Sharing out the kinetic energy in Be₂He₂H₄¹⁵⁺ as a piece of the diamond lattice

Nuclei 1–8, of charges 1, 1, 4, 2, 2, 4, 1, 1, are fixed at (0,2,3), (1,3,4), (2,2,1), (2,4,3), (3,1,0), (3,3,2), (4,0,1) and (5,1,2), in units of 0.5/√3. An electron in ℝ³, at distances r₁, …, r₈ from them, has H = −½Δ − 1/r₁ − 1/r₂ − 4/r₃ − 2/r₄ − 2/r₅ − 4/r₆ − 1/r₇ − 1/r₈ in atomic units. How well do fragments of fewer than 8 nuclei bound its ground energy E from below?

Bounds are rounded outwards (lower ones down, upper ones up). Gaps, and the percentages of them closed, come from the printed bounds.

The point group C₂ makes the sites within {1,8}, {2,7}, {3,6} and {4,5} equivalent. The distances are
site | to 1 | to 2 | to 3 | to 4 | to 5 | to 6 | to 7 | to 8
1 | 0 | 0.5 | 0.816 | 0.816 | 1.26 | 0.957 | 1.41 | 1.5
2 | 0.5 | 0 | 0.957 | 0.5 | 1.41 | 0.816 | 1.5 | 1.41
3 | 0.816 | 0.957 | 0 | 0.816 | 0.5 | 0.5 | 0.816 | 0.957
4 | 0.816 | 0.5 | 0.816 | 0 | 1.26 | 0.5 | 1.41 | 1.26

If H is an average of Hamiltonians with charges on fewer sites, E is at least the average of their ground energies, since H's ground state is a trial state for each of these fragments. If each fragment's weight is shared among its images under C₂, it's enough to match the total charges 2 on {1,8}, 2 on {2,7}, 8 on {3,6} and 4 on {4,5}. Single atoms do best with charge 16 each and the weights 1/8, 1/8, 1/2 and 1/4, which gives E ≥ −128. For more sites, a search with linear programs picks weights, and charges in steps of 1. Beyond pairs it skips some sets of sites, favouring the most spread out. Pairs are certified in spheroidal coordinates, larger fragments by Birman–Schwinger.

With nearest-neighbour pairs:
−½Δ − 8/r₁ − 8/r₂ (sites 0.5 apart) ≥ −50.95, weight 1/4
−½Δ − 8/r₃ − 8/r₅ (sites 0.5 apart) ≥ −50.95, weight 1/2
−½Δ − 8/r₃ − 8/r₆ (sites 0.5 apart) ≥ −50.95, weight 1/4
The charges add up: (1/4)(8) = 2 on {1,8}; (1/4)(8) = 2 on {2,7}; (1/2)(8) + (1/4)(16) = 8 on {3,6}; (1/2)(8) = 4 on {4,5}. So E ≥ −(1/4)(50.95) − (1/2)(50.95) − (1/4)(50.95) ≥ −50.95.

With all pairs:
−½Δ − 8/r₁ − 8/r₆ (sites 0.957 apart) ≥ −40.58, weight 1/4
−½Δ − 8/r₂ − 8/r₃ (sites 0.957 apart) ≥ −40.58, weight 1/4
−½Δ − 8/r₃ − 8/r₄ (sites 0.816 apart) ≥ −42.32, weight 1/2
The charges add up: (1/4)(8) = 2 on {1,8}; (1/4)(8) = 2 on {2,7}; (1/4)(8) + (1/4)(8) + (1/2)(8) = 8 on {3,6}; (1/2)(8) = 4 on {4,5}. So E ≥ −(1/4)(40.58) − (1/4)(40.58) − (1/2)(42.32) ≥ −41.45.

With triples:
−½Δ − 6/r₁ − 5/r₃ − 5/r₆ (sites 0.816, 0.957, 0.5 apart) ≥ −32.21, weight 128/429
−½Δ − 5/r₁ − 5/r₆ − 5/r₇ (sites 0.957, 1.41, 0.957 apart) ≥ −23.49, weight 6/143
−½Δ − 6/r₂ − 5/r₃ − 5/r₆ (sites 0.957, 0.816, 0.5 apart) ≥ −32.21, weight 11/39
−½Δ − 7/r₂ − 6/r₃ − 6/r₆ ≥ −41.24, weight 2/143
−½Δ − 5/r₃ − 6/r₄ − 5/r₅ (sites 0.816, 0.5, 1.26 apart) ≥ −31.22, weight 4/11
The charges add up: (128/429)(6) + (6/143)(5) = 2 on {1,8}; (6/143)(5) + (11/39)(6) + (2/143)(7) = 2 on {2,7}; (128/429)(10) + (6/143)(5) + (11/39)(10) + (2/143)(12) + (4/11)(5) = 8 on {3,6}; (4/11)(11) = 4 on {4,5}. So E ≥ −(128/429)(32.21) − (6/143)(23.49) − (11/39)(32.21) − (2/143)(41.24) − (4/11)(31.22) ≥ −31.62.

With quadruples:
−½Δ − 3/r₁ − 5/r₃ − 5/r₆ − 3/r₈ (sites 0.816, 0.957, 1.5, 0.5, 0.957, 0.816 apart) ≥ −31.87, weight 1/3
−½Δ − 3/r₂ − 4/r₃ − 4/r₆ − 3/r₇ (sites 0.957, 0.816, 1.5, 0.5, 0.816, 0.957 apart) ≥ −24.69, weight 1/11
−½Δ − 3/r₂ − 5/r₃ − 5/r₆ − 3/r₇ ≥ −31.87, weight 4/33
−½Δ − 4/r₂ − 5/r₃ − 5/r₆ − 4/r₇ ≥ −34.23, weight 1/11
−½Δ − 5/r₃ − 6/r₄ − 5/r₅ (sites 0.816, 0.5, 1.26 apart) ≥ −31.22, weight 4/11
The charges add up: (1/3)(6) = 2 on {1,8}; (1/11)(6) + (4/33)(6) + (1/11)(8) = 2 on {2,7}; (1/3)(10) + (1/11)(8) + (4/33)(10) + (1/11)(10) + (4/11)(5) = 8 on {3,6}; (4/11)(11) = 4 on {4,5}. So E ≥ −(1/3)(31.87) − (1/11)(24.69) − (4/33)(31.87) − (1/11)(34.23) − (4/11)(31.22) ≥ −31.20.

All 8 nuclei together, with 9 Sturmian shells each, give −28.81 ≤ E ≤ −28.62 in 2.2 s. Gaps are measured from −28.62.
fragments | site sets tried | lower | gap/(−E) | previous gap closed | added time
atoms | 4 | −128 | 347% | – | –
nearest-neighbour pairs | 4 | −50.95 | 78% | 78% | 0.1 s
all pairs | 16 | −41.45 | 45% | 43% | 0.2 s
triples | 14 | −31.62 | 10% | 77% | 28 s
quadruples | 13 | −31.20 | 9.0% | 14% | 20 s

By weight, the chosen pairs are 0.887 apart, against 0.938 over all 28 pairs. Searching again without one pair and its equivalents takes −41.45 to −42.63 for {3,4}, −41.89 for {1,6} and −41.89 for {2,3}. The pair bound lets each fragment choose its own state, with these uncertified moments:
state | ⟨−½Δ⟩ | ⟨1/r⟩ at 1,8 | ⟨1/r⟩ at 2,7 | ⟨1/r⟩ at 3,6 | ⟨1/r⟩ at 4,5
{1,6}, charges 8, 8 | 30.9 | 4.47 | – | 4.47 | –
{2,3}, charges 8, 8 | 30.9 | – | 4.47 | 4.47 | –
{3,4}, charges 8, 8 | 30.0 | – | – | 4.52 | 4.52
all 8 | 9.7 | 1.16 | 1.18 | 3.40 | 1.64
On average they pay 30.5 of kinetic energy for 72.0 of attraction, where the real state pays 9.7 for 38.3.